The one-dimensional soft-Coulomb model of [H–Li–H]²⁺

Three electrons on a continuous line repel by w(r) = 1/√(r² + 1), in atomic units. Fixed nuclei of charges 1, 3 and 1 at x = −3, −1 and 3 attract each with v(x) = −1/√((x + 3)² + 1) − 3/√((x + 1)² + 1) − 1/√((x − 3)² + 1). E is the lowest quartet. Nuclear repulsion is not included.

Bounds, including those on v and orbital energies, are rounded outwards (lower ones down, upper ones up). Gaps come from the printed numbers.

Cutting the line at ±11 with Neumann conditions can only lower E, and v ≥ −0.494 outside. With one, two or three electrons out there, their repulsion dropped and the rest bounded as below, the energy is at least −4.787 − 0.494 = −5.281, −3.074 − 2 × 0.494 = −4.062 or −3 × 0.494 = −1.482. So a lower bound for |x| < 11 holds on the whole line, up to −5.281.

At the nuclei, v(−3) = −1 − 3/√5 − 1/√37 = −2.506, v(−1) = −1/√5 − 3 − 1/√17 = −3.690 and v(3) = −1/√37 − 3/√17 − 1 = −1.892. Inside the cuts, orbitals 1 to 5 have energies of at least −3.074, −2.206, −1.746, −1.465, −1.119. Dropping w gives E ≥ −3.074 − 2.206 − 1.746 = −7.026.

A preliminary trial state gives E ≤ −5.9. Bazley's inequality w ≥ P[P(w + c)⁻¹P]⁻¹P − c holds for any projection P and shift c > 0. If P keeps the orbital products with energy under the cutoff −5.9 + 3c, all others stay at or above −5.9, and a finite matrix gives the bound. Projected singly, the pairs in the orbitals (1,2,3), even or odd under exchange, would trade means for harmonic means:
pair | number | ⟨w⟩ | 1/⟨1/(w + 0.2)⟩ − 0.2
(1,2) odd | 1 | 0.608 − 0.095 ≈ 0.513 | 0.477
(1,3) odd | 1 | 0.420 − 0.022 ≈ 0.398 | 0.362
(2,3) odd | 1 | 0.434 − 0.100 ≈ 0.334 | 0.290
First order is about −7.026 + 0.513 + 0.398 + 0.334 ≈ −5.781. The cutoff −5.3 keeps 18 quartets and gives −5.916. The best trial state's main configurations in the first eight orbitals have these uncertified weights.
orbitals | energy | in that matrix's lowest state | in the best trial state
(1,2,3) | −3.074 − 2.206 − 1.746 = −7.026 | 0.7742 | 0.7660
(1,2,4) | −3.074 − 2.206 − 1.465 = −6.745 | 0.1462 | 0.1478
(1,3,4) | −3.074 − 1.746 − 1.465 = −6.285 | 0.0434 | 0.0458
(1,2,5) | −3.074 − 2.206 − 1.119 = −6.399 | 0.0324 | 0.0345
(1,3,5) | −3.074 − 1.746 − 1.119 = −5.939 | 0.0016 | 0.0021
(2,3,4) | −2.206 − 1.746 − 1.465 = −5.417 | 0.0012 | 0.0017
(1,4,5) | −3.074 − 1.465 − 1.119 = −5.658 | 0.0005 | 0.0006
all others | – | 0.0005 | 0.0015

Rayleigh–Ritz with walls at ±11 gives upper bounds, and gaps are relative to w's effect, 1.12.
c | cutoff | Neumann states | lower | upper | gap | time
0.2 | −5.3 | 18 | −5.916 | −5.900 | 1.4% | 40 ms
0.5 | −4.4 | 48 | −5.9067 | −5.9015 | 0.46% | 40 ms
1 | −2.9 | 169 | −5.9041 | −5.9029 | 0.11% | 60 ms
2 | 0.1 | 739 | −5.90337 | −5.90322 | 0.013% | 0.26 s
So −5.90337 ≤ E ≤ −5.90322. The trial state has ⟨Σw⟩ ≈ 1.02 and largest natural occupations 1.000, 0.998, 0.998, 0.002, with 0.85, 1.25 and 0.90 electrons nearest to x = −3, −1 and 3.

Moving the three nuclei gives:
spacings | nuclear repulsion | that plus E
1, 3 | 3w(1) + 3w(3) + w(4) = 3.3125 | [−3.06106, −3.06081]
1.5, 3.5 | 3w(1.5) + 3w(3.5) + w(5) = 2.6844 | [−3.45479, −3.45459]
2, 4 | 3w(2) + 3w(4) + w(6) = 2.233647 | [−3.66973, −3.66957]
2.5, 4.5 | 3w(2.5) + 3w(4.5) + w(7) = 1.9064 | [−3.77207, −3.77180]
3.5, 5.5 | 3w(3.5) + 3w(5.5) + w(9) = 1.4713 | [−3.81683, −3.81630]
The total falls at each step outwards.